A donor with three different masses

The masses along x, y and z are 1, 5/3 and 10. In effective atomic units H = ½p_x² + 0.3p_y² + 0.05p_z² − 1/r. Enclose E, the second level with even parity under x → −x, even parity under y → −y and odd parity under z → −z, in the 3D continuum.

Bounds are rounded outwards (lower ones down, upper ones up). Gaps and percentages come from the printed numbers.

Lowering every inverse mass to 0.1 leaves a Coulomb level with n = 3, so E ≥ −1/(2·0.1·3²) ≥ −0.5556.

To prove E ≥ ε, show that H − ε has at most one negative eigenvalue. For a share t of the kinetic energy, write H − ε = [t(p² + λ²)/2 − 1/r] + W. The bracket is diagonal in the Sturmians, which are Coulomb functions with the common exponent λ and ⟨1/r⟩ = 1. Its entries are tλn − 1, with n = radial nodes + ℓ + 1, so only the first few are negative. W is a sum of squares ‖Xψ‖². Projecting each Xψ on a few Sturmians can only lower it, and leaves a finite matrix (Bazley–Fox).

Take t = 0.1, λ = 2.65 and ε = −0.3512, so that W = 0.45p_x² + 0.25p_y² + 0.000075. Drop the last term, which is positive. Let c₁ to c₈ be ψ's coefficients on (nℓ, abs(m)) = (2p, 0), (3p, 0), (4p, 0), (4f, 2), (4f, 0), (5p, 0), (5f, 2), (5f, 0). The bracket is nonnegative on all others, and on these it gives
  −0.47c₁² − 0.205c₂² + 0.06c₃² + 0.06c₄² + 0.06c₅² + 0.325c₆² + 0.325c₇² + 0.325c₈².
Projected on n ≤ 4, the term in p_x² adds
  0.4543(c₁ + (3/8)c₂ − (√10/10)c₃ − (√6/2)c₄ + (3√10/10)c₅ − (3√5/40)c₆ − (√3/4)c₇ + (3√5/20)c₈)²
  + 0.4472(c₂ − (√5/5)c₆ − (2√3/3)c₇ + (2√5/5)c₈)².
The term in p_y² adds
  0.2524(c₁ + (3/8)c₂ − (√10/10)c₃ + (√6/2)c₄ + (3√10/10)c₅ − (3√5/40)c₆ + (√3/4)c₇ + (3√5/20)c₈)²
  + 0.2484(c₂ − (√5/5)c₆ + (2√3/3)c₇ + (2√5/5)c₈)².
The sum has the diagonal 0.237, 0.590, 0.131, 1.12, 0.696, 0.484, 1.38, 0.961. Eliminating c₈ down to c₁ gives the pivots 0.961, 1.33, 0.378, 0.639, 0.951, 0.066, 0.013, −0.419. With only one negative pivot, E ≥ −0.3512.

Now every square is projected on n ≤ N + 1 and ℓ ≤ max ℓ + 1. The upper bound is Rayleigh–Ritz's on n ≤ N, with its own λ, and both are checked in interval arithmetic.
N | max ℓ | functions | λ | t | lower | upper | gap/binding | seconds, given λ
3 | 2 | 2 | 2.7 | 0.096 | −0.36 | −0.146 | 0.94 | 0.07
4 | 3 | 5 | 2.6 | 0.099 | −0.35 | −0.163 | 0.82 | 0.09
6 | 5 | 14 | 2.6 | 0.078 | −0.264 | −0.205 | 0.26 | 0.07
8 | 7 | 30 | 2.6 | 0.069 | −0.2368 | −0.2201 | 0.074 | 0.08
11 | 10 | 70 | 2.6 | 0.067 | −0.2284 | −0.2258 | 0.011 | 0.1
15 | 11 | 154 | 3 | 0.05 | −0.22734 | −0.22686 | 0.0021 | 0.2
21 | 13 | 336 | 3 | 0.05 | −0.227140 | −0.227043 | 4.3e-4 | 0.4
29 | 16 | 672 | 3 | 0.05 | −0.227103 | −0.227080 | 1.0e-4 | 1
The binding energy obeys 0.227080 ≤ −E ≤ 0.227103, and relative gaps use its lower end. The earlier lower bounds fall short of the best upper one by 145% (heaviest mass) and 55% (the worked projection).

At N = 15 and ε = −0.22734, W = 0.475p_x² + 0.275p_y² + 0.025p_z² + 0.00234. Without the term in p_x², the bound is −0.43; without p_y², the bound is −0.37; without p_z², the bound is −0.324.

Keeping only the lowest angular momenta, at N = 15 and the same λ, with t searched afresh:
max ℓ | its weight in ψ at N = 29 (uncertified) | lower | upper
1 | 0.7925 | −0.35 | −0.146
3 | 0.1566 | −0.272 | −0.197
5 | 0.0382 | −0.240 | −0.2175
7 | 0.0097 | −0.2302 | −0.2243
9 | 0.0024 | −0.22786 | −0.22633

The best Ritz function's moments (uncertified) are ⟨1/r⟩ ≈ 0.454, ⟨x²⟩ ≈ 3.56, ⟨y²⟩ ≈ 2.62, ⟨z²⟩ ≈ 4.40, ⟨p_x²⟩ ≈ 0.120, ⟨p_y²⟩ ≈ 0.171 and ⟨p_z²⟩ ≈ 2.32.

Other levels, bounded the same way:
sector | level | lower | upper | level − E ≥ | ≤
even in x, even in y, even in z | 1 | −1.12129 | −1.12107 | −0.89421 | −0.89396
even in x, odd in y, even in z | 1 | −0.24325 | −0.24323 | −0.01617 | −0.01612
even in x, odd in y, odd in z | 1 | −0.15564 | −0.15562 | 0.07144 | 0.07149
even in x, even in y, odd in z | 1 | −0.45667 | −0.45663 | −0.22959 | −0.22952

Varying the mass along z:
mass along z | binding at least | at most
3 | 0.11766 | 0.11768
7 | 0.18849 | 0.18851
10 | 0.22708 | 0.22711
14 | 0.26841 | 0.26886